The best order of 8 unequal inverse-square repellers on a ring

8 classical particles move on a circle of radius 1: 3 of kind A (charge q = 1), 1 of kind B (charge q = 2), 2 of kind C (charge q = 3), 1 of kind D (charge q = 4) and 1 of kind E (charge q = 6). A pair at chord distance r adds qq′/r². Find the order in the ground state, and enclose its energy E₀.

Bounds, including the cost of other orders, are rounded outwards (lower ones down, upper ones up), and the closest rival's energy down and its slack up. Percentages come from the printed bounds.

Clusters first. Each pair is best off diametrically opposite, which gives AA 3 × 0.25, AB 3 × 0.5, AC 6 × 0.75, AD 3 × 1, AE 3 × 1.5, BC 2 × 1.5, BD 1 × 2, BE 1 × 3, CC 1 × 2.25, CD 2 × 3, CE 2 × 4.5, DE 1 × 6. So E₀ ≥ 45.5. The sum of a triple's three such pair energies has the minimum (certified as below) AAA 1.000 (×1), AAB 1.640 (×3), AAC 2.250 (×6), AAD 2.843 (×3), AAE 4.000 (×3), ABC 3.547 (×6), ABD 4.448 (×3), ABE 6.204 (×3), ACC 4.779 (×3), ACD 5.977 (×6), ACE 8.311 (×6), ADE 10.364 (×3), BCC 6.956 (×1), BCD 8.552 (×2), BCE 11.638 (×2), BDE 14.186 (×1), CCD 10.968 (×1), CCE 14.763 (×1), CDE 17.770 (×2). Each pair lies in 6 triples, and dividing the total by 6 gives E₀ ≥ 57.85. The 70 clusters of 4, divided by 15, give 69.89. The 56 clusters of 5, divided by 20, give 82.04.

In a fixed cyclic order a pair's angle θ stays between 0 and 2π, and with r = 2 sin(θ/2) its energy has a second derivative of at least (1/8)qq′. Under shifts δ with Σqδ = 0, the pairs' Taylor terms ½ × (1/8)qq′(δ − δ′)² add up to (21/16)Σqδ², as Σq = 21. So trial angles with net torques G (per radian) bound their whole order by E ≥ E_trial − Σ (4/21)G²/q. Take ACADBCAE at 0, 40.05, 79.52, 122.61, 173.55, 220.42, 260.57, 310.31 degrees. For each later particle, a row gives the distance, the pair energy and the torque on that particle, each calculated from the angles.
A₁ | 0.6849, 6.396131, 17.5494 | 1.2791, 0.611166, 0.7346 | 1.7544, 1.299615, 0.7114 | 1.9968, 0.501587, 0.0283 | 1.8769, 0.851638, −0.3135 | 1.5257, 0.429611, −0.3641 | 0.8403, 8.496727, −18.3507
C₂ | 0.6753, 6.577722, 18.3356 | 1.3195, 6.892495, 7.8511 | 1.8376, 1.776878, 0.7634 | 2, 2.250023, −0.0073 | 1.8763, 0.852186, −0.3146 | 1.411, 9.041027, −9.0821
A₃ | 0.7345, 7.415139, 18.7812 | 1.4631, 0.934336, 0.8708 | 1.8847, 0.844573, 0.2999 | 1.9999, 0.250021, −0.0023 | 1.8067, 1.83805, −0.8726
D₄ | 0.8601, 10.814724, 22.7041 | 1.5072, 5.282209, 4.6072 | 1.8669, 1.147659, 0.441 | 1.9955, 6.027173, −0.4056
B₅ | 0.7954, 9.483347, 21.878 | 1.377, 1.054838, 1.1112 | 1.8593, 3.471237, 1.3758
C₆ | 0.6865, 6.365616, 17.4184 | 1.4129, 9.017312, 9.0346
A₇ | 0.8411, 8.480737, 18.2953
particle | G | slack
A₁ | 0.0046 | 4.0×10⁻⁶
C₂ | 0.0033 | 6.9×10⁻⁷
A₃ | −0.0068 | 8.8×10⁻⁶
D₄ | −0.003 | 4.3×10⁻⁷
B₅ | 0.0016 | 2.4×10⁻⁷
C₆ | 0.0113 | 8.1×10⁻⁶
A₇ | −0.0057 | 6.2×10⁻⁶
E₈ | −0.0053 | 8.9×10⁻⁷
The rows' pair energies sum to 18.586475 + 27.390331 + 11.282119 + 23.271765 + 14.009422 + 15.382928 + 8.480737. The minimum for ACADBCAE is therefore in [118.40374, 118.40378].

trial for ACADBCAE | lower | upper | gap/E₀
equal spacing | 37 | 121 | 71%
equilibrium rounded to 5° | 115.7 | 118.6 | 2.4%
equilibrium rounded to 1° | 116.8 | 118.5 | 1.4%
equilibrium rounded to 0.1° | 118.393 | 118.404 | 0.0093%
Measured from the final upper bound, the cluster bounds leave 62%, 51%, 41% and 31%.

The closest rival, ACBCADAE, taken at 0, 40.1, 86.7, 133.2, 172.6, 215.7, 260, 310.3, has the torques 0.0432, 0.0399, 0.0143, −0.0507, 0.0174, 0.0357, −0.0263, −0.0734, so it can't go below its energy less its slack, 118.4337 − 0.0011 = 118.4326. Certifying all 210 orders (up to rotation and reflection) at their equilibria, in interval arithmetic, took 0.96 s. The table has the lowest 14 and the highest two.
rank | order | spacings, each to the nearest degree | E, at least
1 | ACADBCAE | 40, 39, 43, 51, 47, 40, 50, 50 | 118.40377
2 | ACBCADAE | 40, 47, 46, 39, 43, 44, 50, 50 | 118.4336
3 | ABDACCAE | 35, 51, 43, 40, 52, 40, 50, 49 | 118.520
4 | ABCCADAE | 35, 46, 52, 40, 43, 44, 50, 49 | 118.541
5 | ACACBDAE | 40, 39, 39, 47, 51, 44, 50, 50 | 118.545
6 | ACADACBE | 40, 39, 43, 43, 39, 47, 58, 50 | 118.571
7 | ABCDACAE | 35, 47, 57, 43, 39, 40, 50, 49 | 118.609
8 | ABCCAEAD | 35, 46, 52, 40, 50, 50, 44, 43 | 118.630
9 | ABCADCAE | 35, 46, 39, 43, 57, 40, 50, 49 | 118.640
10 | ABEACCAD | 35, 58, 50, 40, 52, 39, 43, 43 | 118.691
11 | ABDCACAE | 35, 51, 57, 39, 39, 40, 50, 49 | 118.701
12 | AADBCCAE | 29, 43, 51, 47, 52, 40, 50, 49 | 118.705
13 | ABCAEACD | 35, 46, 40, 50, 50, 40, 57, 43 | 118.712
14 | ACACBEAD | 39, 39, 39, 47, 58, 50, 44, 43 | 118.715
209 | AAABCDEC | 27, 27, 33, 46, 57, 70, 64, 38 | 121.71
210 | AAABCEDC | 27, 27, 33, 46, 64, 70, 56, 38 | 121.75
The first equilibrium's energy is at most 118.40378. So 118.40377 ≤ E₀ ≤ 118.40378, and the ground state is ACADBCAE. Any inequivalent order costs at least 0.029 more, about 0.024% of E₀.